BH⁵⁺ at a bond length of 1.5, 4pπ state: a lower bound for an excited state, by cutting at its nodes

An electron moves around two fixed nuclei on the z axis: A, of charge 5, at z = −0.75, and B, of charge 1, at z = 0.75. The boron nucleus is A, not B. The electron's distances are a from A and b from B. In atomic units, without the constant Coulomb energy between A and B,
  H = −∇²/2 + V, with V = −5/a − 1/b.
Use the prolate spheroidal coordinates λ = 2(a + b)/3 and μ = 2(a − b)/3, and let p = λ² − μ², so that λ ≥ 1, −1 ≤ μ ≤ 1 and V = 16μ/(3p) − 8λ/p. The eigenfunctions with angular momentum 1 about the axis can be taken to be (x + iy) times a function of λ times a function of μ. E is the energy of the one with two nodes in λ and no nodes in μ, named here by its united-atom limit. Numerically, E ≈ −1.02069 (computed). The task is to prove E ≥ −1.023 without a basis set.

With the factor x + iy taken out, 1.125p(H + 1.023) acts as the sum of
  L = −(λ² − 1)∂²/∂λ² − 4λ∂/∂λ + 1.150875λ² − 9λ and
  M = −(1 − μ²)∂²/∂μ² + 4μ∂/∂μ + 6μ − 1.150875μ².
Let F be L's eigenvalue with two nodes, and G be M's with no nodes. If −1.023 is replaced by a higher energy, F + G falls, because p > 0, and it vanishes at E. So the claim is that F + G ≥ 0. Numerically F ≈ 1.9137 and G ≈ −1.8779, so the two lower bounds can afford to lose 0.0358 between them.

To bound an eigenvalue with n nodes, cut the range at any n points. Vanishing there is n conditions, so by the min–max principle the eigenvalue is at least the lowest of the pieces' own lowest eigenvalues, for functions that vanish at the cuts. Nothing is lost if the cuts are at the true nodes. By Barta's inequality, a piece's lowest eigenvalue is at least the infimum of w = Lφ/φ, or Mφ/φ, for any smooth φ that is positive inside it. Take φ to be exp(−S) times a factor that vanishes at the cuts, with separate coefficients in S on each piece. Each round works on one variable, and first tries moving its cuts, if any are free to move. If there are none, or that wins back too little of the loss, it adds a term instead. The terms to try are drawn at random from a short list, with some constants sized from the computed mean of λ on its outermost piece. They are judged by the total over the pieces, since moving the cuts can share out a gain. Optimized values are only computed. The losses come from the printed numbers, as does the final percentage, which is rounded up.

A hydrogen-like 4p orbital with this energy has its radial nodes at r ≈ 0.966 and 2.53. At that distance from the axis in the midplane, λ = √(1 + 16r²/9), so first cut at λ = 1.6 and 3.5. With only λ in S, some piece has no bound (computed), so include ln(λ) too.
On 1 ≤ λ ≤ 1.6, with φ = (1.6 − λ) exp(−αλ − β ln(λ)),
  w = −β(λ² − 1)/λ² + 4β + (4α − 9)λ + 1.150875λ² − 2β(λ² − 1)/(λ(1.6 − λ)) − 2α(λ² − 1)/(1.6 − λ) + 4λ/(1.6 − λ) − (β/λ + α)²(λ² − 1).
The best choice is α ≈ 2.14 and β ≈ −0.271, for which inf w ≈ 6.3.
On 1.6 ≤ λ ≤ 3.5, with φ = (3.5 − λ)(λ − 1.6) exp(−αλ − β ln(λ)),
  w = −β(λ² − 1)/λ² + 4β + (4α − 9)λ + 1.150875λ² + 2β(5.1 − 2λ)(λ² − 1)/(λ(3.5 − λ)(λ − 1.6)) − (2 + 20.4λ − 10λ²)/((3.5 − λ)(λ − 1.6)) + 2α(5.1 − 2λ)(λ² − 1)/((3.5 − λ)(λ − 1.6)) − (β/λ + α)²(λ² − 1).
The best choice is α ≈ 0.6226 and β ≈ 1.444, for which inf w ≈ −0.1.
On λ ≥ 3.5, with φ = (λ − 3.5) exp(−αλ − β ln(λ)),
  w = −β(λ² − 1)/λ² + 4β + (4α − 9)λ + 1.150875λ² + 2β(λ² − 1)/(λ(λ − 3.5)) + 2α(λ² − 1)/(λ − 3.5) − 4λ/(λ − 3.5) − (β/λ + α)²(λ² − 1).
The best choice is α ≈ 1.07 and β ≈ −1.34, for which inf w ≈ −2.0.

μ needs no cut.
On −1 ≤ μ ≤ 1, with φ = exp(−αμ),
  w = −α²(1 − μ²) + (6 − 4α)μ − 1.150875μ².
The best choice is α ≈ 1.34, for which inf w ≈ −1.954.

Round 1. The bounds lose 3.9 on F and 0.076 on G, so work on F. The lowest piece is λ ≥ 3.5. A piece's level rises as it shrinks, so adjust the cuts numerically, towards equal bounds. Rounded, the new cuts are at λ = 1.895 and 3.984, and inf w on the pieces is 1.679, 1.694 and 1.686.

Round 2. The bounds lose 0.23 on F and 0.076 on G, so work on F. An attempt to move the cuts gains little. The piece whose bound is furthest below its own computed level is λ ≥ 3.984, where the best S is about 1.0727λ − 1.63 ln(λ), for which w is 30.50, 2.48, 1.98, 5.52 and 13.47 at λ = 4.1, 5, 6.8, 11.2 and 19.8. Try another term in S:
  term | inf w on each piece
  1/(10 + λ) | 1.726, 1.694, 2.340
  ln(1 + λ) | 1.723, 1.695, 2.353
  λ³ | 1.729, 1.694, 1.686
  ln(10 + λ) | 1.726, 1.694, 2.321
  λ² | 1.727, 1.694, 1.686
On the unbounded piece, λ² or λ³ would send w to −∞, so neither is ever used there, and the last entry in such a row is just the old bound.
Keep ln(1 + λ), which has the highest total, so that S = αλ + β ln(λ) + γ ln(1 + λ).

Round 3. The bounds lose 0.22 on F and 0.076 on G, so work on F. The lowest piece is 1.895 ≤ λ ≤ 3.984. A piece's level rises as it shrinks, so adjust the cuts numerically, towards equal bounds. Rounded, the new cuts are at λ = 1.8794 and 3.9343, and inf w on the pieces is 1.8980, 1.8992 and 1.8987.

Round 4. The bounds lose 0.016 on F and 0.076 on G, so work on G. The best S is about 1.34μ, for which w is −1.849, −1.954, −1.796, −1.436 and −0.871 at μ = −0.9, −0.5, 0, 0.4 and 0.8. Try another term in S:
  term | inf w
  μ⁴ | −1.9340
  μ³ | −1.9212
  ln(1 + μ²) | −1.9040
  1/(2 + μ) | −1.9256
  ln(2 − μ) | −1.8897
Keep ln(2 − μ), so that S = αμ + β ln(2 − μ).

The bounds are now about 1.8980 and −1.8897, whose sum is safely positive. So it is enough to prove F ≥ 1.894 and G ≥ −1.894. On each piece, try subsets of the terms, and keep the fewest that leave room for rounding. Round their coefficients one at a time, optimizing the rest again. With these rounded coefficients, each piece's inequality is one for a polynomial on an interval, and is proved by Bernstein subdivision:
  1 ≤ λ ≤ 1.8794: φ = (1.8794 − λ) exp(−S) with S = 2.167λ + 0.64 ln(λ) − 3 ln(1 + λ) gives w ≥ 1.894
  1.8794 ≤ λ ≤ 3.9343: φ = (3.9343 − λ)(λ − 1.8794) exp(−S) with S = 1.0746λ − 0.22 ln(1 + λ) gives w ≥ 1.894
  λ ≥ 3.9343: φ = (λ − 3.9343) exp(−S) with S = 0.9937λ − 8.87 ln(λ) + 9 ln(1 + λ) gives w ≥ 1.894
  −1 ≤ μ ≤ 1: φ = exp(−S) with S = 1.14μ − 0.54 ln(2 − μ) gives w ≥ −1.894
Hence F + G ≥ 0, and E ≥ −1.023, which is within 0.23% of the computed E.